Ising model on the pyrochlore lattice, with J₁, J₂, J₄ and J₅

The infinite pyrochlore lattice has sites (0,0,0), (1,1,0), (1,0,1), (0,1,1), repeated with periods (2,2,0), (2,0,2) and (0,2,2), with metric R² = x² + y² + z². Each site has a spin σ = ±1, and H = Σ J σᵢσⱼ, counting each pair once, with couplings labelled by symmetry class.

class | R² | example | pairs per site
1 | 2 | (0,0,0) to (1,1,0) | 3
2 | 6 | (0,0,0) to (2,−1,1) | 6
4 | 10 | (0,0,0) to (−3,1,0) | 6
5 | 14 | (0,0,0) to (3,2,1) | 12

Bound the ground-state energy per site, E₀, for (J₁, J₂, J₄, J₅) = (−6, 1, −1, 1), (4, −1, 1, −1), (2, 1, 2, 2), (10, 2, −2, −1), (4, 1, −1, −2) and (3, −2, 1, 1).

With spatial averages C = ⟨σᵢσⱼ⟩, the energy per site is E = 3J₁C₁ + 6J₂C₂ + 6J₄C₄ + 12J₅C₅. An inequality that holds in every state of a small cluster can be averaged over all the cluster's symmetry images. That makes it a linear constraint on these moments in any configuration, periodic or not. Below, a, b, c, … are the values on a cluster's sites, in order, and brackets give the classes of their pairs. Each step adds a constraint that the last optimum violates, and minimizes E again. The steps were picked from a wider search, with the final certificate known.

For (−6, 1, −1, 1), E = −18C₁ + 6C₂ − 6C₄ + 12C₅. Term by term, E ≥ −42 at the moments (C₁, C₂, C₄, C₅) = (1, −1, 1, −1).
On the triangle a (−1,−1,0), b (0,0,0), c (1,0,1) [ab, bc in class 1; ac in 2], ⟨(a−b+c)²⟩ = 3 − 4C₁ + 2C₂ ≥ 1, as the sum is odd, so L₁ = 1 − 2C₁ + C₂ ≥ 0. It was −2 at the last optimum; now linear programming gives E ≥ −30 at (1, 1, 1, −1).
On the triangle a (3,−1,0), b (0,0,0), c (0,1,1) [bc in 1; ab in 4; ac in 5], (a−b+c)² ≥ 1 gives L₂ = 1 − C₁ − C₄ + C₅ ≥ 0. It was −2; now E ≥ −18 at (1, 1, −1, −1).
On (3,1,−2), (0,0,0), (2,3,1) [all pairs in class 5], (a+b+c)² ≥ 1 gives L₃ = 1 + 3C₅ ≥ 0. It was −2; now E ≥ −14 at (1, 1, −1/3, −1/3).
The certificate is E + 14 = 6L₁ + 6L₂ + 2L₃, in which no term is negative. From above, a search of periodic cells suggests σ = −1 only where y ≡ 0, 1 mod 4 (8-site cell). Per cell 8 of 24, 32 of 48, 16 of 48 and 64 of 96 pairs are antiparallel, and the moments are (1/3, −1/3, 1/3, −1/3), so E₀ = −14.
Relative to the ordering energy (a uniformly random configuration’s energy minus this one’s), 14, the gap went 200%, 114%, 29%, 0, and dropping one constraint reopens it to 86% (L₁), 57% (L₂) or 29% (L₃). The simpler choice of σ = +1 everywhere has moments (1, 1, 1, 1), so the certificate's nonzero term is L₃ = 4, and it lies 2·4 = 8 above the lower bound.

For (4, −1, 1, −1), E = 12C₁ − 6C₂ + 6C₄ − 12C₅. With L₁ to L₃, E ≥ −36 at (−1, 1, −1, 1).
On (0,0,0), (1,1,0), (3,−2,1) [ab in 1; ac, bc in 5], (a+b−c)² ≥ 1 gives L₄ = 1 + C₁ − 2C₅ ≥ 0. It was −2; now E ≥ −24 at (−1, 1, −1, 0).
On (0,0,0), (1,1,0), (2,−1,1) [ab in 1; ac, bc in 2], (a+b−c)² ≥ 1 gives L₅ = 1 + C₁ − 2C₂ ≥ 0. It was −2; now E ≥ −18 at (−1, 0, −1, 0).
On (0,0,0), (−3,1,0), (0,1,1) [ac in 1; ab, bc in 4], (a+b+c)² ≥ 1 gives L₆ = 1 + C₁ + 2C₄ ≥ 0. It was −2; now E ≥ −12 at (−1, 0, 0, 0).
The certificate is E + 12 = 6L₄ + 3L₅ + 3L₆. Take σ = −1 only where 2x + y ≡ 0, 1 mod 4 (8-site cell). Per cell 16 of 24, 16 of 48, 32 of 48 and 32 of 96 pairs are antiparallel, and the moments are (−1/3, 1/3, −1/3, 1/3), so E₀ = −12.
Relative to the ordering energy, 12, the gap went 200%, 100%, 50%, 0, and dropping one constraint reopens it to 100% (L₄), 50% (L₅) or 50% (L₆). The simpler choice of σ = −1 only where y ≡ 1 mod 2 (4-site cell) has moments (−1/3, −1/3, −1/3, −1/3), so the certificate's nonzero terms are L₄ = 4/3 and L₅ = 4/3, and it lies 6·(4/3) + 3·(4/3) = 12 above the lower bound.

For (2, 1, 2, 2), E = 6C₁ + 6C₂ + 12C₄ + 24C₅. With L₁ to L₆, E ≥ −20 at (−1, −1, 0, −1/3).
On (2,2,0), (1,0,1), (3,1,2) [all pairs in class 2], (a+b+c)² ≥ 1 gives L₇ = 1 + 3C₂ ≥ 0. It was −2; now E ≥ −16 at (−1, −1/3, 0, −1/3).
The certificate is E + 16 = 8L₃ + 6L₆ + 2L₇. Take σ = −1 only where y ≡ 1 mod 2 (4-site cell). Per cell 8 of 12, 16 of 24, 16 of 24 and 32 of 48 pairs are antiparallel, and the moments are (−1/3, −1/3, −1/3, −1/3), so E₀ = −16.
Relative to the ordering energy, 16, the gap went 25%, 0, and dropping one constraint reopens it to 100% (L₃), 75% (L₆) or 25% (L₇).

For (10, 2, −2, −1), E = 30C₁ + 12C₂ − 12C₄ − 12C₅. With L₁ to L₇, E ≥ −46 at (−1, −1/3, 1, 0).
On (0,0,0), (1,1,0), (1,0,1) [all pairs in class 1], (a+b+c)² ≥ 1 gives L₈ = 1 + 3C₁ ≥ 0. It was −2; now E ≥ −30 at (−1/3, −1/3, 1, 1/3).
On the sites of L₆, (a−b+c)² ≥ 1 gives L₉ = 1 + C₁ − 2C₄ ≥ 0. It was −4/3; now E ≥ −22 at (−1/3, −1/3, 1/3, 1/3).
On a (3,0,−1), b (3,−1,0), c (4,0,0), d (1,1,0), e (2,2,0), f (1,0,1), g (3,2,1), k (2,0,2), l (3,1,2) [ab, ac, bc, de, df, eg, fk, gl, kl in 1; ad, ae, bf, bk, cg, cl, dg, dk, ef, el, fl, gk in 2; af, ag, bd, bl, ce, ck, dl, ek, fg in a further class 3, with R² = 8; ak, al, be, bg, cd, cf in 4], ⟨(2d+2e+2f+2g+2k+2l−a−b−c)²⟩ = 27 + 54C₁ + 24C₂ − 24C₄ ≥ 1, so L₁₀ = 13 + 27C₁ + 12C₂ − 12C₄ ≥ 0. It was −4; now E ≥ −130/7 at (−1/7, −1/3, 3/7, 3/7).
On a (0,0,0), b (1,1,0), c (1,0,1), d (0,1,1), e (3,2,1), f (2,3,1), g (3,1,2), k (1,3,2), l (2,1,3), m (1,2,3) [ab, ac, ad, bc, bd, cd, ef, eg, fk, gl, km, lm in 1; be, bf, cg, cl, dk, dm, ek, el, fg, fm, gm, kl in 2; bg, bk, ce, cm, df, dl, em, fl, gk in 3; bl, bm, cf, ck, de, dg in 4; ae, af, ag, ak, al, am in 5], ⟨(2e+2f+2g+2k+2l+2m−2a−b−c−d)²⟩ = 31 + 66C₁ + 24C₂ − 24C₄ − 48C₅ ≥ 1, so L₁₁ = 5 + 11C₁ + 4C₂ − 4C₄ − 8C₅ ≥ 0. It was −64/21; now E ≥ −14 at (−1/3, −1/3, 0, 0).
The certificate is E + 14 = (1/2)L₁₀ + (3/2)L₁₁. Take σ = −1 only at (0,0,0), (2,2,0), (1,5,0), (0,1,1), (3,2,1), (1,4,1), (1,3,2), (0,3,3), with periods (2,0,2), (2,4,−2), (−2,4,2) (16-site cell). Per cell 32 of 48, 48 of 96, 32 of 96 and 96 of 192 pairs are antiparallel, and the moments are (−1/3, 0, 1/3, 0), so E₀ = −14.
Relative to the ordering energy, 14, the gap went 229%, 114%, 57%, 33%, 0, and dropping one constraint reopens it to 14% (L₁₀) or 33% (L₁₁). The simpler choice of σ = −1 only where z ≡ 0 mod 3 (12-site cell) has moments (1/9, −1/3, 5/9, 1/9), so the certificate's nonzero terms are L₁₀ = 16/3 and L₁₁ = 16/9, and it lies (1/2)·(16/3) + (3/2)·(16/9) = 16/3 above the lower bound.

For (4, 1, −1, −2), E = 12C₁ + 6C₂ − 6C₄ − 24C₅. With L₁ to L₁₁, E ≥ −228/13 at (5/13, −3/13, 9/13, 9/13).
On (0,0,0), (2,3,1), (3,1,2) [bc in 2; ab, ac in 5], (b+c−a)² ≥ 1 gives L₁₂ = 1 + C₂ − 2C₅ ≥ 0. It was −8/13; now E ≥ −44/3 at (1/9, 1/9, 5/9, 5/9).
On a (0,0,0), b (−3,1,0), c (−1,3,0), d (−3,0,1), e (0,1,1), f (0,2,2), add these lines, whose means follow the arrows:
  2(bd + ef) + ae → 5C₁
  ce + cf → 2C₂
  −(ab + ad) − 2(be + de) → −6C₄
  −cd − 2(bf + df) → −5C₅
  af − bc → 0, in a further class 3′, with R² = 8
Over 2⁶ states the least sum is −4, so L₁₃ = 4 + 5C₁ + 2C₂ − 6C₄ − 5C₅ ≥ 0. It was −4/3; now E ≥ −27/2 at (0, 0, 1/4, 1/2).
On a (1,2,−1), b (0,0,0), c (4,0,0), d (1,1,0), e (2,−1,1), f (2,3,1), g (2,0,2), k (3,1,2), add:
  ad + eg + gk → 3C₁
  2(ce + ck + ek) + ab + af − (be + de) → 6C₂
  −(cd + fg) → −2C₄
  −(bf + bk + cf) − 2ag − 3(ac + ae + ak) → −14C₅
  cg − dk → 0, in class 3
Over 2⁸ states the least sum is −7, so L₁₄ = 7 + 3C₁ + 6C₂ − 2C₄ − 14C₅ ≥ 0. It was −1/2; now E ≥ −408/31 at (−1/31, 2/31, 8/31, 15/31).
On a cluster of 10 sites, optimized weights (not listed), checked on all 2¹⁰ states, give L₁₅ = 10 + 15C₁ + 2C₂ − 5C₄ − 22C₅ ≥ 0. It was −71/31; now E ≥ −12 at (1, 1, 1, 1).
The certificate is E + 12 = (78/29)L₁₂ + (12/29)L₁₃ + (6/29)L₁₄ + (18/29)L₁₅. Take σ = +1 everywhere. Per cell 0 of 12, 0 of 24, 0 of 24 and 0 of 48 pairs are antiparallel, which matches the optimum, so E₀ = −12.
Relative to the ordering energy, 12, the gap went 46%, 22%, 13%, 9.7%, 0, and dropping one constraint reopens it to 1.3% (L₁₃), 0.48% (L₁₄) or 9.7% (L₁₅). Dropping just L₁₂ costs nothing. As C₅ = 1 − (344/29)L₁₂ − (15/29)L₁₃ + (65/29)L₁₄ − (8/29)L₁₅, and C₅ ≤ 1 always, any configuration within ε of E₀ has 1 − (172/39)ε ≤ C₅ ≤ 1.

For (3, −2, 1, 1), E = 9C₁ − 12C₂ + 6C₄ + 12C₅. With L₁ to L₁₅, E ≥ −13 at (−1/3, 1/3, −1/3, −1/3).
On a (3,0,−1), b (3,−1,0), c (0,0,0), d (1,1,0), e (1,0,1), f (0,1,1), g (3,2,1), k (3,1,2) [ab, cd, ce, cf, de, df, ef, gk in 1; ad, be, dg, ek in 2; ae, ag, bd, bk, dk, eg in 3; ac, ak, bc, bg, fg, fk in 4; af, bf, cg, ck in 5], ⟨(2a+2b+2c−d−e+2f+2g+2k)²⟩ = 26 + 10C₁ − 16C₂ + 48C₄ + 32C₅, so L₁₆ = 13 + 5C₁ − 8C₂ + 24C₄ + 16C₅ ≥ 0. It was −14/3; now E ≥ −71/6 at (−1/3, 1/3, −5/36, −1/3).
On a (3,−1,0), b (0,0,0), c (1,1,0), d (2,2,0), e (2,−1,1), f (0,1,1), g (3,2,1), k (1,−1,2), add:
  3ek + 2(ae + dg) + bc + bf + cf → 10C₁
  −(be + bk + ce + fk) → −4C₂
  2(ad + ag + de + eg) → 8C₄
  2(dk + gk) → 4C₅
  2ak − (ck + ef) → 0, in class 3′
Over 2⁸ states the least sum is −6, so L₁₇ = 3 + 5C₁ − 2C₂ + 4C₄ + 2C₅ ≥ 0. It was −5/9; now E ≥ −263/23 at (−13/69, 28/69, −10/69, −1/3).
On (−1,0,−1), (2,2,0), (0,1,1) [ac, bc in 2; ab in 5], (a+b−c)² ≥ 1 gives L₁₈ = 1 − 2C₂ + C₅ ≥ 0. It was −10/69; now E ≥ −11 at (−1/3, 1/3, 0, −1/3).
On a (3,0,−1), b (2,1,−1), c (2,−2,0), d (3,−1,0), e (0,0,0), f (4,0,0), g (1,1,0), k (2,2,0), l (3,−2,1), m (0,1,1), o (4,1,1), p (3,2,1), r (3,1,2), s (3,0,3), t (2,1,3), add:
  ad + bg + df + gk + or + pr → 6C₁
  −(ac + ag + ak + ao + bd + be + bf + bp + do + fl + fp + fr + gp + km + ko + kr + os + pt) → −18C₂
  cg + de + ds + gt + lr + mr → 6C₄
  am + bl + cm + co + cr + cs + dm + dt + el + ep + er + et + ft + gl + gs + ks + lt + ms → 18C₅
Over 2¹⁵ states the least sum is −12, so L₁₉ = 2 + C₁ − 3C₂ + C₄ + 3C₅ ≥ 0. It was −1/3; now E ≥ −49/5 at (−1/3, 1/3, −1/15, −1/5).
The certificate is E + 49/5 = (4/5)L₈ + (3/5)L₁₇ + (18/5)L₁₉. Take σ = −1 only at (1,1,−4), (1,0,−3), (3,1,−2), (0,2,−2), (1,3,−2), (1,−2,−1), (4,−1,−1), (−2,1,−1), (2,1,−1), (−1,4,−1), (3,4,−1), (1,−3,0), (−1,−1,0), (−4,0,0), (0,0,0), (4,0,0), (−2,2,0), (2,2,0), (−1,3,0), (3,3,0), (0,−3,1), (3,−2,1), (−2,−1,1), (2,−1,1), (−3,0,1), (0,1,1), (4,1,1), (1,4,1), (0,5,1), (0,−2,2), (1,−1,2), (−1,1,2), (3,1,2), (−4,2,2), (−2,4,2), (2,4,2), (−1,5,2), (2,−3,3), (−1,0,3), (3,0,3), (1,2,3), (5,2,3), (0,3,3), (4,3,3), (2,5,3), (0,0,4), (4,0,4), (−2,2,4), (2,2,4), (3,3,4), (0,4,4), (2,−1,5), (0,1,5), (−1,2,5), with periods (6,6,0), (6,0,6), (0,6,6) (108-site cell). Per cell 216 of 324, 224 of 648, 336 of 648 and 768 of 1296 pairs are antiparallel, and the moments are (−1/3, 25/81, −1/27, −5/27), so −49/5 ≤ E₀ ≤ −247/27. The gap, (3/5)·(16/81) + (18/5)·(4/27) = 88/135, comes from L₁₇ = 16/81 and L₁₉ = 4/27. The search did not close it.
Relative to the ordering energy, 247/27, the gap went 42%, 29%, 25%, 20%, 7.1%, and dropping one constraint widens it to 12% (L₈), 12% (L₁₇) or 20% (L₁₉). The simpler choice of σ = −1 only at (1,2,−1), (0,3,−1), (0,0,0), (1,1,0), (2,2,0), (−1,3,0), (1,0,1), (0,1,1), (−1,2,1), (2,3,1), (−2,0,2), (3,1,2), (0,2,2), (1,3,2), (−1,0,3), (2,1,3), with periods (0,4,0), (4,0,4), (4,0,−4) (32-site cell) has moments (0, 1/3, 0, −1/3), so the certificate's nonzero terms are L₈ = 1 and L₁₇ = 5/3, and it lies (4/5)·1 + (3/5)·(5/3) = 9/5 above the lower bound.

The searches whose results were kept took 3 s.